Extending a lower bound as orbitals are added: 6 electrons in 6 orbitals of propionitrile with its C3–N bond stretched to 1.95 Å

Propionitrile (C₃H₅N, SMILES CCC#N, with its heavy atoms numbered from the left), with its C3–N bond stretched from 1.14 to 1.95 Å. Its heavy atoms lie in the xy plane. We keep 6 electrons in 6 localized RHF/6-31G orbitals, and freeze the other 24. Filled in the mean field: 1 = s(N), 2 = π(C3–N), 3 = πz(C3–N). Empty: 4 = π*(C3–N), 5 = πz*(C3–N), 6 = σ*(C3–N).

Let a_p and b_p remove an up and a down electron from orbital p, and E_pq = a_p†a_q + b_p†b_q. Then H = Σ h_pq E_pq + ½ Σ (pq|rs) (E_pq E_rs − δ_qr E_ps) is defined by these rounded integrals, with h_pq = h_qp and (pq|rs) = (qp|rs) = (rs|pq). Any others are set to zero. That can drop small repulsion integrals. With that and the rounding, this H is only a model of the active space. Energies are in millihartree.
h11 = −3531, h22 = −2691, h33 = −2685, h44 = −1916, h55 = −1920, h66 = −2972, h16 = 45, h24 = 570, h26 = 1, h35 = 575, h46 = 2
(11|11) = 691, (11|22) = 548, (11|33) = 546, (11|44) = 349, (11|55) = 351, (11|66) = 649, (22|22) = 497, (22|33) = 454, (22|44) = 379, (22|55) = 357, (22|66) = 526, (33|33) = 494, (33|44) = 357, (33|55) = 381, (33|66) = 525, (44|44) = 501, (44|55) = 457, (44|66) = 391, (55|55) = 498, (55|66) = 392, (66|66) = 689
(12|12) = 99, (13|13) = 98, (14|14) = 34, (15|15) = 34, (16|16) = 121, (23|23) = 21, (24|24) = 127, (25|25) = 10, (26|26) = 26, (34|34) = 10, (35|35) = 129, (36|36) = 26, (45|45) = 22, (46|46) = 18, (56|56) = 18
(11|16) = 18, (11|24) = −174, (11|35) = −175, (22|16) = −20, (22|24) = −107, (22|35) = −92, (33|16) = −20, (33|24) = −90, (33|35) = −106, (44|16) = −36, (44|24) = 61, (44|35) = 50, (55|16) = −35, (55|24) = 48, (55|35) = 59, (66|16) = −29, (66|24) = −127, (66|35) = −127
(12|14) = −57, (12|26) = −9, (12|46) = 5, (13|15) = −57, (13|36) = −9, (13|56) = 5, (14|26) = 3, (14|46) = −4, (15|36) = 3, (15|56) = −4, (16|24) = −16, (16|35) = −16, (23|25) = −8, (23|34) = −8, (23|45) = 12, (24|35) = 107, (25|34) = 10, (25|45) = 5, (26|46) = −10, (34|45) = 6, (36|56) = −10

We have numbered the empty orbitals roughly in order of falling occupation, from a preliminary diagonalization of the whole active space. We begin with orbitals 1 to 4, dropping every term of H that has another, and then bring back the others one at a time. H, E₀, the operators and the sums over orbitals always refer to the orbitals kept so far.

E₀ is the lowest energy of this finite-basis H for 6 electrons with total spin 0. ⟨H⟩ is linear in the moments γ_pq = ⟨E_pq⟩ and Γ(pq|rs) = ⟨E_pq E_rs⟩ − δ_qr γ_ps, the spin-free one- and two-electron reduced density matrices (RDMs). As H is real, we can take the state to be real, with γ_pq = γ_qp and Γ(pq|rs) = Γ(rs|pq) = Γ(qp|sr). Minimizing ⟨H⟩ over all values of the moments that meet a chosen set of necessary conditions is a semidefinite program, and gives a lower bound (the variational 2-RDM method, or bootstrap).

Our operators are the excitations E_pq, the triplet excitations M_pq = √6 b_p†a_q, the singlet pairs S_pq = b_q a_p + b_p a_q, the triplet pairs T_pq = √6 a_q a_p, the hole pairs S† and T†, and c_p = √2 a_p and c†. The square roots only clear fractions. Averaging a state over all directions of its spin leaves γ and Γ unchanged, so we always do so, for trial states too. Then γ and Γ determine the averages of our operators' products. Normal ordering gives
⟨E_pq†E_rs⟩ = δ_pr γ_qs + Γ(qp|rs)
⟨M_pq†M_rs⟩ = 3δ_pr γ_qs − Γ(qp|rs) − 2Γ(qs|rp)
⟨S_pq†S_rs⟩ = Γ(pr|qs) + Γ(ps|qr)
⟨T_pq†T_rs⟩ = Γ(pr|qs) − Γ(ps|qr)
For holes, add 2δ_pq w_rs + 2δ_rs w_pq − δ_ps w_rq − δ_rq w_ps to each Γ(pq|rs), where w = δ − γ.

The N-representability conditions that we impose are:
- Sum rules, two for the number of electrons and one for the total spin: Σ γ_pp = 6, Σ_r Γ(pq|rr) = 5γ_pq and Σ_r Γ(pr|rq) = −γ_pq.
- Box bounds: 0 ≤ γ_pp ≤ 2, 0 ≤ Γ(pp|qq) ≤ 4, and any other γ is within ±1 and Γ within ±2.
- ⟨A†A⟩ ≥ 0 for each single operator A above.
- The square O†O has ⟨O†O⟩ ≥ 0 for every real combination O of the operators in a chosen basis, so that their moment matrix ⟨A†B⟩ is positive semidefinite. It has a block for each type of operator, and the constant 1 counts as type E. Complete blocks give the P (S, T), Q (S†, T†) and G (E, M) conditions. With only two holes, as at the start, Q alone would already be exact.

This H is small enough to diagonalize, so we do that first. To make a trial state, we take the main kets of the exact lowest state, and optimize and round their amplitudes. This trial state, which we don't normalize, gives an upper bound. In its kets, pq creates the singlet pair a_p†b_q† + a_q†b_p†, and pp creates a_p†b_p†.
ψ = 100|11 22 33⟩ − 33|11 33 44⟩ + 18|11 24 33⟩ − |22 33 44⟩
Its energy is U ≈ −10418.417, and its correlation energy, counted from its first ket, is 42. The orbitals hold 2.00, 1.76, 2.00 and 0.24 electrons. By the gap we mean U minus the lower bound, and by a gain or loss a rise or fall of the lower bound. We also solve with complete blocks beforehand, and use that bound and E₀ to judge our progress and decide when to stop.

We start with an empty basis. The bound is then −12728.

At each step we look for single operators or small groups that would rule out the current minimizer, and shortlist them, mainly by cheap estimates that use ψ. We try each candidate by solving again, and keep the one that raises the bound most per operator. Those that we show or work through are picked afterwards: the winner, and a sample that favours large gains and violations. Choices are made before rounding, and ties or very near ties are broken arbitrarily. Gains, losses and computed bounds follow from the rounded gaps, so a very small gain or loss shows as zero. Moments, matrix entries, weights and other diagnostics are each rounded from unrounded values, so they can disagree in the last digits, or show as zero when small. Numbers are computed in floating point unless they are called proved. Proved bounds are rounded outwards, and the windows between them come from the printed numbers, as do percentages. By the minimizer we mean the optimal moments, taken near their analytic centre if they aren't unique.

The dual solution is a certificate: it writes ⟨H⟩ as the bound plus nonnegative terms, such as weighted squares. A term's slack is its value in ψ, so the slacks add up to the gap and show where the bound, or ψ, falls short. In a tight certificate, an operator's square can therefore have a large weight only if the operator nearly annihilates ψ. A certificate's split into squares isn't unique, so squares that we quote in different places can come from different splits.

Step 1. The gap is 2310. We try 22 candidates, and show 12.
Terms with most slack, taking at most one from each block: 336(2 + Γ(24|44)) has 638; 126(2 − Γ(12|41)) has 277; 114(2 − Γ(12|14)) has 228.
(a) The minimizer has Γ(24|44) = −2 (−0.10 in ψ; coefficient 122 in ⟨H⟩, counting every term with this moment), γ44 = 0, Γ(24|42) = 0 and Γ(44|44) = 0. For O = E24 + E44,
⟨O†O⟩ = [γ44 + Γ(24|42)] + [γ44 + Γ(44|44)] + 2Γ(24|44) = 0.00 + 0.00 − 4.00 = −4.00, against 0.52 in ψ.
Adding E24 and E44 would constrain Γ(24|44), whose box-bound term has slack 638. They gain 350.
(b) The minimizer has Γ(11|24) = 2 (0.41 in ψ; coefficient −348 in ⟨H⟩), γ24 = −0.67 (0.21 in ψ; coefficient 1140 in ⟨H⟩), Γ(12|41) = 2 (−0.21 in ψ; coefficient −114 in ⟨H⟩), γ22 = 2, Γ(11|22) = 4, Γ(11|44) = 0, Γ(12|21) = −2 and Γ(14|41) = 0. For O = M12 + M14,
⟨O†O⟩ = [3γ22 − 2Γ(11|22) − Γ(12|21)] + [3γ44 − 2Γ(11|44) − Γ(14|41)] + 2[3γ24 − 2Γ(11|24) − Γ(12|41)] = 0.00 + 0.00 − 16.02 = −16.02, against less than 0.1 in ψ.
Adding M12 and M14 would constrain Γ(12|41) and Γ(11|24), whose box-bound terms have slack 277 + 194 = 471. They gain 612.
Gains from other candidates: E24, E42 and E44 → 924; E42 and E44 → 417; M11, M24 and M44 → 1005; M14 and M21 → 228; M21 and M41 → 311; M24 and M44 → 655; S12 and S14 → 373; S22, S24 and S44 → 680; S24 and S44 → 570; S12† and S14† → 502.
We keep M11, M24 and M44. The new certificate has M24 in the square of M24 − 0.59 M44 + 0.33 M11, with weight 94, and its cross terms with M24 supply −63 of the coefficient −348 of Γ(11|24) in ⟨H⟩.

Step 2. The gap is 1305. We try 22 candidates, and show 10.
Terms with most slack: 114(2 − Γ(12|14)) has 228; 99(2 + Γ(12|12)) has 199.
(a) The minimizer has Γ(12|14) = 2 (0.00 in ψ; coefficient −114 in ⟨H⟩), γ11 = 2, γ44 = 1.15, Γ(12|21) = −1.70 and Γ(14|41) = −1.15. For O = E14 − 0.9 E21,
⟨O†O⟩ = [γ44 + Γ(14|41)] + 0.81[γ11 + Γ(12|21)] − 1.8Γ(12|14) = 0.00 + 0.24 − 3.60 = −3.36, against 0.19 in ψ.
Adding E14 and E21 would constrain Γ(12|14), whose box-bound term has slack 228. They gain 223.
(b) The minimizer has Γ(34|34) = −2 (0.00 in ψ; coefficient 10 in ⟨H⟩) and Γ(23|43) = 2 (0.00 in ψ; coefficient −16 in ⟨H⟩). For A = M43, B = M34 and C = M32,
⟨A†A⟩ = 3γ33 − 2Γ(33|44) − Γ(34|43) = 0
⟨A†B⟩ = −3Γ(34|34) = 6, ⟨B†B⟩ = 3γ44 − 2Γ(33|44) − Γ(34|43) = 0
⟨A†C⟩ = −3Γ(23|43) = −6, ⟨B†C⟩ = 3γ24 − Γ(23|34) − 2Γ(24|33) = 1.5, ⟨C†C⟩ = 3γ22 − 2Γ(22|33) − Γ(23|32) = 2.55
So O = A − 0.8B + 0.6C has ⟨O†O⟩ = −17, against 5.3 in ψ.
Adding M32, M34 and M43 would constrain Γ(24|33), Γ(23|34), Γ(23|43) and Γ(34|34), whose box-bound terms have slack 110 + 61 + 32 + 20 = 223. They gain 87, though none of them helps alone.
(c) The minimizer has Γ(24|24) = −2 (−0.56 in ψ; coefficient 127 in ⟨H⟩), Γ(22|44) = 1.70 (0.06 in ψ), γ22 = 1.70 and Γ(24|42) = −0.85. For O = M24 − 0.9 M42,
⟨O†O⟩ = [3γ44 − 2Γ(22|44) − Γ(24|42)] + 0.81[3γ22 − 2Γ(22|44) − Γ(24|42)] + 5.4Γ(24|24) = 0.90 + 2.07 − 10.80 = −7.83, against 1.7 in ψ.
Adding M42 would constrain Γ(24|24) and Γ(11|24), whose box-bound terms have slack 183 + 95 = 278. It gains 212.
Gains from other candidates: E12 and E41 → 222; E13 and E31 → 192; M23, M34 and M43 → 84; M33 → 6; S11† and S24† → 228; S11†, S24† and S33† → 456; T23† and T34† → 236.
We keep M42, which moves an electron from π(C3–N) to π*(C3–N) and flips its spin. To see why M24 and M42 go together, note that M24|11 33 44⟩ = −M42|11 22 33⟩. These kets have amplitudes −33 and 100 in ψ, so they cancel in M24 − 0.33 M42. Its square averages to 0 in ψ, against 0.56 for M24 alone. The new certificate has M42 in the square of M24 − 0.68 M44 + 0.34 M11 − 0.2 M42, with weight 104, and its cross terms with M42 supply all of the coefficient 127 of Γ(24|24) in ⟨H⟩.

In tables, O combines the new operators, and perhaps some already in the basis, so that its square has a negative average at the minimizer.

Steps 3 to 7, showing only what we keep:
step | gap | add | O | ⟨O†O⟩ | in ψ | gain
3 | 1093 | S11†, S24†, S33† | S11† − S24† + S33† | −24 | 0.1 | 456
4 | 637 | S22† | S11† + 0.9 S22† | −6.4 | 0.32 | 239
5 | 398 | S44† | S33† + S44† | −8.0 | 3.4 | 147
6 | 250.7 | S12†, S14† | S12† − S14† | −2.1 | 0 | 245.7
7 | 5.01 | M22 | M22 − 0.4 M42 | −0.44 | 1.7 | 4.95

With 12 operators added, the gap is 0.056. We stop here, and accept this gap against the 0.056 that complete blocks would leave. We try removing each operator in turn, but drop none.

The sum-of-squares certificate for the conditions that we chose, rounded to rational numbers and verified in exact arithmetic, proves E₀ ≥ −10418.473.

With the trial state, we have proved −10418.473 ≤ E₀ ≤ −10418.416, a window of 0.057, or 0.14% of ψ's correlation energy. Our earlier diagonalization gave E₀ ≈ −10418.472, so the lower bound is off by 0.001 and the upper by 0.056.

Now bring back orbital 5, πz*(C3–N). That can lower E₀, so the last lower bound need not hold.

As before, we first diagonalize H, solve with complete blocks, and make a trial state:
ψ = 100|11 22 33⟩ − 22|11 33 44⟩ − 21|11 22 55⟩ − 14|11 24 35⟩ + 9|11 24 33⟩ + 9|11 24 55⟩ + 9|11 35 44⟩ + 7|11 22 35⟩ + 3|11 23 45⟩ − 2|11 44 55⟩
Its energy is U ≈ −10495.428, and its correlation energy, counted from its first ket, is 119. The orbitals hold 2.00, 1.79, 1.80, 0.21 and 0.20 electrons.

With the basis that we have, the bound is −14704.

No operator in the basis acts on the new orbital yet. So for as long as box bounds account for over 30% of the gap, we try whole classes of operators that do, and keep the class that gains most per operator if it closes at least a fifth of the gap. The gap is 4209.
The off-diagonal moments that lower the minimizer's energy most, relative to ψ, are γ35 = −1 (−0.04 in ψ; coefficient 1150 in ⟨H⟩), Γ(11|35) = 2 (−0.07 in ψ; coefficient −350 in ⟨H⟩) and Γ(24|53) = −2 (0.26 in ψ; coefficient 214 in ⟨H⟩).
add | gain
E15, E25, E35, E45 | 12
E15, E25, E35, E45, E51, E52, E53, E54, E55 | 1053
E51, E52, E53, E54 | 12
M15, M25, M35, M45 | 698
M15, M25, M35, M45, M51, M52, M53, M54, M55 | 1728
M51, M52, M53, M54 | 538
S15, S25, S35, S45, S55 | 656
S15†, S25†, S35†, S45†, S55† | 861
T15, T25, T35, T45 | 2
T15†, T25†, T35†, T45† | 0
We keep M15, M25, M35, M45, M51, M52, M53, M54 and M55.

We try the classes once more, but the one that gains most per operator would close less than a fifth of the gap, so we leave it out.

Step 1. The gap is 2481. We try 22 candidates.
Off the diagonal, the energy is lowered most by Γ(11|35) = 2 (−0.07 in ψ; coefficient −350 in ⟨H⟩), γ35 = −0.57 (−0.04 in ψ; coefficient 1150 in ⟨H⟩), γ24 = −0.43 (0.00 in ψ; coefficient 1140 in ⟨H⟩) and Γ(24|53) = −2 (0.26 in ψ; coefficient 214 in ⟨H⟩).
As a check, we then solve for each operator not yet in block M, with these gains: M12 → 0; M13 → 502; M14 → 0; M21 → 0; M23 → 203; M31 → 261; M32 → 231; M33 → 0; M34 → 469; M41 → 0; M43 → 208.
And for each not yet in block S†: S13† → 0; S15† → 0; S23† → 0; S25† → 0; S34† → 0; S35† → 359; S45† → 0; S55† → 8.
The best of these is also the best of our candidates. We keep M13, which moves an electron from πz(C3–N) to s(N) and flips its spin. Since M13 puts an electron into the nearly full s(N), it nearly annihilates ψ, and its square averages to about 0 there. The new certificate has M13 in the square of M13 + 0.6 M15 + 0.19 M51, with weight 98, and its cross terms with M13 supply −234 of the coefficient −350 of Γ(11|35) in ⟨H⟩.

Step 2. The gap is 1979. We try 22 candidates, and show 6.
Slack in each block or other part of the certificate, leaving out any that rounds to zero: box bounds 1424, single operators 106, M 410, S† 39.
Terms with most slack: 202(2 + Γ(24|53)) has 456; 211(2 + Γ(35|44)) has 389.
add | O | ⟨O†O⟩ | in ψ | gain
E35, E44 | E35 + 0.8 E44 | −2.7 | 0.24 | 387
M23 | M52 + 0.9 M23 | −8.7 | 5.3 | 574
M32 | M32 + 0.8 M25 − 0.7 M45 | −17 | 0.4 | 455
S24, S35 | S24 + 0.9 S35 | −6.7 | 0.36 | 76
S24, S35, S44 | S35 + 0.8 S24 + 0.8 S44 | −14 | 0.3 | 196
T23†, T45† | T23† + T45† | −6.6 | 4.0 | 308
We keep M23, which moves an electron from πz(C3–N) to π(C3–N) and flips its spin.

Steps 3 to 6, showing only what we keep:
step | gap | add | O | ⟨O†O⟩ | in ψ | gain
3 | 1405 | M34 | M34 − 0.8 M45 | −7.9 | 0.45 | 442
4 | 963 | T25, T34, T45 | T45 + 0.9 T25 − 0.9 T34 | −10 | 0.7 | 494
5 | 469 | S35† | S11† − 0.6 S35† | −0.89 | 0.070 | 100
6 | 369 | M43 | M25 − M43 | −5.1 | 3.8 | 62

Step 7. The gap is 307. We try 22 candidates, and show 6.
Slack by part: M 233, S† 37, T 37.
Gains from some candidates: M12 and M14 → 11; M32 → 9; S23 and S45 → 13; S55† → 12; T23 → 11; T13† and T15† → 3.
A larger group can help where its members can't. So when progress is slow, we may also add many of a block's operators at once, and repeatedly drop those that the certificate needs least. Of the groups along the way that are small enough for one step (never over 14) and keep over 15% of the gain that the pruning starts with, we take the one that gains most per operator. Blocks that are hardly violated or lack fewer than four operators are left out. A dash means that the operators added gain too little to be worth pruning, or that pruning left no such group.
block | lowest eigenvalue if complete | missing operators | gain from all | group left by pruning | its gain | per operator
E | −2.3 | 26 | 296 | 1, E24, E35, E42, E44, E53, E55 | 288 | 41
M | −1.2 | 7 | 16 | – | – | –
S | −1.0 | 15 | 16 | – | – | –
S† | −1.1 | 7 | 18 | – | – | –
T | −0.31 | 7 | 11 | – | – | –
T† | −1.4 | 10 | 13 | – | – | –
We keep the constant, E24, E35, E42, E44, E53 and E55.

With 24 operators added, the gap is 19.18. We stop here to keep the program small. We try removing each operator in turn, and drop T45, which adds little. The gap is then 19.30.

The sum-of-squares certificate for the conditions that we chose, rounded to rational numbers and verified in exact arithmetic, proves E₀ ≥ −10514.73.

With the trial state, we have proved −10514.73 ≤ E₀ ≤ −10495.42, a window of 19.31, or 16% of ψ's correlation energy. Our earlier diagonalization gave E₀ ≈ −10496.14, so the lower bound is off by 18.59 and the upper by 0.72.

Now bring back orbital 6, σ*(C3–N).

As before, we first diagonalize H, solve with complete blocks, and make a trial state:
ψ = 100|11 22 33⟩ − 22|11 33 44⟩ − 21|11 22 55⟩ − 14|11 24 35⟩ + 9|11 24 33⟩ + 9|11 24 55⟩ + 9|11 35 44⟩ − 9|22 33 66⟩ + 7|11 22 35⟩ − 4|11 22 66⟩ + 3|11 23 45⟩ − 3|11 33 66⟩ − 2|11 44 55⟩ + 2|22 55 66⟩ + 2|33 44 66⟩ − |11 24 66⟩ − |11 35 66⟩ − |14 26 33⟩ − |15 22 36⟩ − |22 33 44⟩ − |22 33 55⟩ + |24 35 66⟩ − |24 55 66⟩ − |35 44 66⟩
Its energy is U ≈ −10508.215, and its correlation energy, counted from its first ket, is 132. The orbitals hold 1.98, 1.79, 1.80, 0.21, 0.20 and 0.02 electrons.

With the basis that we have, the bound is −12249.

The gap is 1741.
Off the diagonal, the energy is lowered most by Γ(35|66) = 2 (0.00 in ψ; coefficient −254 in ⟨H⟩), Γ(24|66) = 2 (0.00 in ψ; coefficient −254 in ⟨H⟩), γ35 = −0.47 (−0.04 in ψ; coefficient 1150 in ⟨H⟩) and Γ(16|16) = −2 (−0.17 in ψ; coefficient 121 in ⟨H⟩).
add | gain
E16, E26, E36, E46, E56 | 442
E16, E26, E36, E46, E56, E61, E62, E63, E64, E65, E66 | 1131
E61, E62, E63, E64, E65 | 358
M16, M26, M36, M46, M56 | 541
M16, M26, M36, M46, M56, M61, M62, M63, M64, M65, M66 | 1166
M61, M62, M63, M64, M65 | 395
S16, S26, S36, S46, S56, S66 | 70
S16†, S26†, S36†, S46†, S56†, S66† | 912
T16, T26, T36, T46, T56 | 72
T16†, T26†, T36†, T46†, T56† | 28
We keep S16†, S26†, S36†, S46†, S56† and S66†.

The gap is 829.
Slack by part: box bounds 670, single operators 4, E 23, M 69, S† 62, T 1.
Off the diagonal, the energy is lowered most by Γ(24|66) = 2 (0.00 in ψ; coefficient −254 in ⟨H⟩), Γ(35|66) = 1.05 (0.00 in ψ; coefficient −254 in ⟨H⟩) and γ35 = −0.21 (−0.04 in ψ; coefficient 1150 in ⟨H⟩).
add | gain
E16, E26, E36, E46, E56 | 441
E16, E26, E36, E46, E56, E61, E62, E63, E64, E65, E66 | 659
E61, E62, E63, E64, E65 | 392
M16, M26, M36, M46, M56 | 190
M16, M26, M36, M46, M56, M61, M62, M63, M64, M65, M66 | 396
M61, M62, M63, M64, M65 | 136
S16, S26, S36, S46, S56, S66 | 9
T16, T26, T36, T46, T56 | 96
T16†, T26†, T36†, T46†, T56† | 21
We keep E16, E26, E36, E46 and E56.

The gap is 388.
add | gain
E61, E62, E63, E64, E65 | 47
E61, E62, E63, E64, E65, E66 | 218
M16, M26, M36, M46, M56 | 132
M16, M26, M36, M46, M56, M61, M62, M63, M64, M65, M66 | 233
M61, M62, M63, M64, M65 | 108
S16, S26, S36, S46, S56, S66 | 17
T16, T26, T36, T46, T56 | 62
T16†, T26†, T36†, T46†, T56† | 12
We keep E61, E62, E63, E64, E65 and E66.

The gap is 169.9.
Slack by part: box bounds 84, single operators 3, E 23, M 19, S† 41.
Terms with most slack: the square of S11† + 0.43 S66† + 0.37 S22† + 0.25 S44† + … with weight 44 has 25; 10(2 + Γ(15|56)) has 20; 10(2 + Γ(13|56)) has 20.
add | gain
M16, M26, M36, M46, M56 | 70.9
M16, M26, M36, M46, M56, M61, M62, M63, M64, M65, M66 | 96.0
M61, M62, M63, M64, M65 | 64.3
S16, S26, S36, S46, S56, S66 | 0.9
T16, T26, T36, T46, T56 | 0.0
T16†, T26†, T36†, T46†, T56† | 0.0
We keep M16, M26, M36, M46 and M56.

If a square averages to −v at the minimizer, forcing it up to zero should raise the bound by about kv²/2, where k is its stiffness. A new operator often gains more than that, since it allows other squares too. One extra solve gives the stiffness of every square: 1/k = gᵀ(∇²Φ)⁻¹g, where g is the gradient of that average with respect to the independent moments, and Φ = −μ Σ log det is the interior-point solver's barrier, summed over the blocks and scalar inequalities, at the central path's point with μ = gap/200. These estimates can be a poor guide, so we leave them out at steps where box bounds account for much of the gap.

Step 1. The gap is 99.0. We try 29 candidates, and show 8.
Slack by part: box bounds 8, single operators 4, E 26, M 23, S† 38.
Terms with most slack: the square of S11† + 0.44 S66† + 0.36 S22† + 0.26 S44† + … with weight 42 has 25; the square of E24 + 0.96 E44 + 0.96 E55 + 0.95 E35 + … with weight 75 has 15.
(a) The minimizer has Γ(16|33) = 0.96 (0.00 in ψ; coefficient −40 in ⟨H⟩) and Γ(11|33) = 2.11 (3.57 in ψ). For A = S13† and B = S36†,
⟨A†A⟩ = 2 − γ11 − γ33 + Γ(11|33) + Γ(13|31) = 0
⟨A†B⟩ = −γ16 + Γ(13|36) + Γ(16|33) = 0.68, ⟨B†B⟩ = 2 − γ33 − γ66 + Γ(33|66) + Γ(36|63) = 0.15
So O = A − 0.9B has ⟨O†O⟩ = −1.1, against 0.16 in ψ.
Adding S13† would give the enlarged matrix the lowest eigenvalue −0.74, whose eigenvector's square has stiffness 17, which suggests a gain of 4.7. It gains 8.4.
(b) The minimizer has Γ(11|24) = 0.97 (0.00 in ψ; coefficient −348 in ⟨H⟩), γ11 = 1.72, γ22 = 1.42, γ24 = −0.08, γ44 = 0.48, Γ(11|11) = 1.61, Γ(24|24) = −0.50 and Γ(24|42) = 0.03. For O = E24 − 0.8 E11 + 0.6 E42 + 0.9,
⟨O†O⟩ = [γ44 + Γ(24|42)] + 0.64[γ11 + Γ(11|11)] + 0.36[γ22 + Γ(24|42)] + 0.81 − 2.56Γ(11|24) + 1.2Γ(24|24) + 2.88γ24 − 1.44γ11 = 3.97 (diagonal) − 5.79 (cross terms) = −1.82, against 1.1 in ψ.
Adding E11 would give eigenvalue −0.92 and stiffness 29, so we expect 12. It gains 29.7.
(c) The minimizer has Γ(14|62) = 2 (0.00 in ψ; coefficient 6 in ⟨H⟩) and Γ(12|64) = −2.00 (0.00 in ψ; coefficient 10 in ⟨H⟩). For A = T16† and B = T24†,
⟨A†A⟩ = 6 − 3γ11 − 3γ66 + Γ(11|66) − Γ(16|61) = 0
⟨A†B⟩ = Γ(12|64) − Γ(14|62) = −4.00, ⟨B†B⟩ = 6 − 3γ22 − 3γ44 + Γ(22|44) − Γ(24|42) = 0.32
So O = A + B has ⟨O†O⟩ = −7.7, against 0.01 in ψ.
Adding T16† and T24† would give eigenvalue −3.8 and stiffness 4.4, so we expect 32. They gain 7.9.
Gains from other candidates: E14 → 8.6; E21 → 11.7; M12 → 8.0; M65 → 12.6; T16 and T24 → 7.9.
We keep E11, which counts the electrons in s(N). The new certificate has E11 in the square of E44 + 0.94 E24 + 0.86 E35 + 0.53 E42 − 0.28 E11 + …, with weight 73, and its cross terms with E11 supply −60 of the coefficient −348 of Γ(11|24) in ⟨H⟩.

Step 2. The gap is 69.3. We try 29 candidates, and show 8.
Terms with most slack: the square of S11† + 0.35 S22† + 0.34 S66† + 0.24 S44† + … with weight 42 has 14; the square of E35 + 0.97 E55 + 0.97 E24 + 0.95 E44 + … with weight 83 has 9.
add | lowest eigenvector of the enlarged matrix | eigenvalue −v | eigenvector's square in ψ | k | kv²/2 | gain
E14 | 0.7 E26 − 0.7 E14 + 0.04 E24 + … | −2.0 | <0.01 | 23 | 46 | 7.9
E21 | 0.7 E21 + 0.7 E64 + 0.2 E46 − 0.03 E26 + … | −1.6 | 0.20 | 22 | 28 | 8.2
M32 | 0.7 M34 + 0.5 M32 − 0.3 M23 − 0.2 M54 + … | −0.82 | 0.10 | 7.7 | 2.6 | 6.7
S44, S55, S66 | 0.7 S66 + 0.6 S55 + 0.5 S44 | −1.7 | 0.16 | 12 | 17 | 15.9
S15† | 0.9 S15† + 0.5 S36† + … | −0.11 | 0.044 | 300 | 1.8 | 3.7
S55† | 0.5 S33† + 0.4 S55† + 0.4 S66† + 0.4 S22† + … | −0.79 | 1.2 | 33 | 10 | 15.3
T16, T24 | 0.7 T24 + 0.7 T16 | −3.6 | 0.01 | 6.2 | 40 | 7.9
T16†, T24† | 0.7 T16† + 0.7 T24† | −3.9 | <0.01 | 6.0 | 46 | 7.9
We keep S55†, which puts a singlet pair into πz*(C3–N).

Step 3. The gap is 54.0. We try 29 candidates.
As a check, we then solve for each operator not yet in block E, with these gains: E12 → 8.8; E13 → 1.4; E14 → 7.9; E15 → 1.7; E21 → 8.2; E22 → 5.2; E23 → 0.0; E25 → 0.0; E31 → 0.2; E32 → 0.0; E33 → 5.2; E34 → 0.0; E41 → 2.1; E43 → 0.0; E45 → 0.0; E51 → 0.5; E52 → 0.0; E54 → 0.0.
And for each not yet in block M: M12 → 7.7; M14 → 8.1; M21 → 0.0; M31 → 0.0; M32 → 5.2; M33 → 6.2; M41 → 0.0; M61 → 1.1; M62 → 0.0; M63 → 0.2; M64 → 2.0; M65 → 4.0; M66 → 6.2.
And for each not yet in block T: T12 → 0.0; T13 → 0.0; T14 → 0.0; T15 → 0.0; T16 → 0.0; T23 → 0.0; T24 → 0.0; T26 → 0.0; T35 → 0.0; T36 → 0.0; T45 → 0.2; T46 → 0.0; T56 → 0.0.
The best of these is also the best of our candidates. We keep E12, which moves an electron from π(C3–N) to s(N). Since E12 puts an electron into the nearly full s(N), it nearly annihilates ψ, and its square averages to only 0.015 there. The new certificate has E12 in the square of E12 − 0.28 E26 + 0.13 E64 + 0.05 E46 + …, with weight 40, and its cross terms with E12 supply 4.0 of the coefficient 10 of Γ(12|64) in ⟨H⟩.

Step 4. The gap is 45.2. We try 30 candidates, and show 8.
Terms with most slack: the square of S11† + 0.34 S66† + 0.29 S22† + 0.27 S33† + … with weight 37 has 17; the square of E35 + E24 + 0.95 E44 + 0.93 E55 + … with weight 84 has 6; the square of M34 − 0.98 M25 − 0.91 M45 + 0.9 M54 + … with weight 2.3 has 5.
(a) The minimizer has Γ(46|46) = −0.45 (0.01 in ψ; coefficient 18 in ⟨H⟩), Γ(56|56) = −0.40 (0.01 in ψ; coefficient 18 in ⟨H⟩), Γ(45|45) = −0.26 (0.00 in ψ; coefficient 22 in ⟨H⟩), Γ(44|44) = 0.10, Γ(55|55) = 0.14 and Γ(66|66) = 0. For O = S66 + 0.8 S44 + 0.7 S55,
⟨O†O⟩ = 2Γ(66|66) + 1.28Γ(44|44) + 0.98Γ(55|55) + 3.2Γ(46|46) + 2.8Γ(56|56) + 2.24Γ(45|45) = 0.00 + 0.13 + 0.14 − 1.44 − 1.12 − 0.58 = −2.87, against 0.33 in ψ.
Adding S44, S55 and S66 would give eigenvalue −1.4 and stiffness 13, so we expect 13. They gain 9.5.
(b) The minimizer has Γ(23|34) = 0.30 (−0.07 in ψ; coefficient −16 in ⟨H⟩), γ33 = 1.56 (1.80 in ψ), γ44 = 0.34, Γ(22|44) = 0.07, Γ(24|33) = 0.25, Γ(24|42) = 0.07 and Γ(33|33) = 1.56. For O = M33 + 0.6 M24,
⟨O†O⟩ = [3γ33 − 3Γ(33|33)] + 0.36[3γ44 − 2Γ(22|44) − Γ(24|42)] − 1.2[2Γ(23|34) + Γ(24|33)] = 0.00 + 0.29 − 1.02 = −0.73, against 0.42 in ψ.
Adding M33 would give eigenvalue −0.66 and stiffness 11, so we expect 2.4. It gains 6.0.
Gains from other candidates: E32, E45 and E54 → 6.0; E33 → 4.9; M64 → 2.0; M65 → 3.5; S13† → 1.6; S15† → 1.4.
We keep M33, which flips the spin in πz(C3–N).

Steps 5 to 9, showing only what we keep:
step | gap | add | O | ⟨O†O⟩ | in ψ | gain
5 | 39.2 | M32 | M34 + 0.8 M32 + 0.5 M23 | −0.89 | 0.21 | 5.8
6 | 33.4 | M65 | M56 − 0.8 M65 | −1.1 | 0.49 | 2.7
7 | 30.7 | S13†, S15† | S13† − 0.4 S15† + 0.1 S56† | −0.064 | 0.018 | 3.9
8 | 26.84 | S22, S44, S55, S66 | S44 + S66 + 0.5 S55 + 0.4 S22 | −2.1 | 0.30 | 7.05
9 | 19.79 | S33 | S66 + 0.7 S55 + 0.4 S33 | −0.40 | 0.27 | 3.66

With 35 operators added, the gap is 16.13. We stop here, and accept this gap against the 10.07 that complete blocks would leave. We try removing each operator in turn, and drop E65, M13, M16, M26, M46, M51, M56 and M65, which add little. The gap is then 16.83.

The sum-of-squares certificate for the conditions that we chose, rounded to rational numbers and verified in exact arithmetic, proves E₀ ≥ −10525.05. These are some of its main squares:
weight | operator | slack
178 | S11† − 0.16 S24† − 0.16 S35† + 0.14 S22† + … | 1.8
142 | E16 − 0.13 E66 − 0.12 E35 + 0.17 + … | 0.8
93 | E35 + 0.95 E24 + 0.87 E44 + 0.85 E55 + … | 5.2
21 | M24 − 0.42 M44 + 0.35 M22 − 0.18 M42 + … | 0.5
19 | M35 + 0.56 M33 − 0.31 M55 + 0.31 M22 + … | 0.9
Note that M24|11 33 44⟩ = −M42|11 22 33⟩. These kets have amplitudes −22 and 100 in ψ, so they cancel in M24 − 0.22 M42. Its square averages to 0.13 in ψ, against 0.32 for M24 alone.

With the trial state, we have proved −10525.05 ≤ E₀ ≤ −10508.21, a window of 16.84, or 13% of ψ's correlation energy. Our earlier diagonalization gave E₀ ≈ −10509.54, so the lower bound is off by 15.51 and the upper by 1.33.

Here is a summary, with the gaps that complete blocks would leave, alone and with the T1 and T2 conditions (⟨O†O + OO†⟩ ≥ 0 for every cubic O):
orbitals | operators kept | gap | with P, Q and G | with T1 and T2 too
4 | 12 | 0.056 | 0.056 | 0.056
5 | 35 | 19.30 | 6.87 | 2.887
6 | 62 | 16.83 | 10.07 | 3.57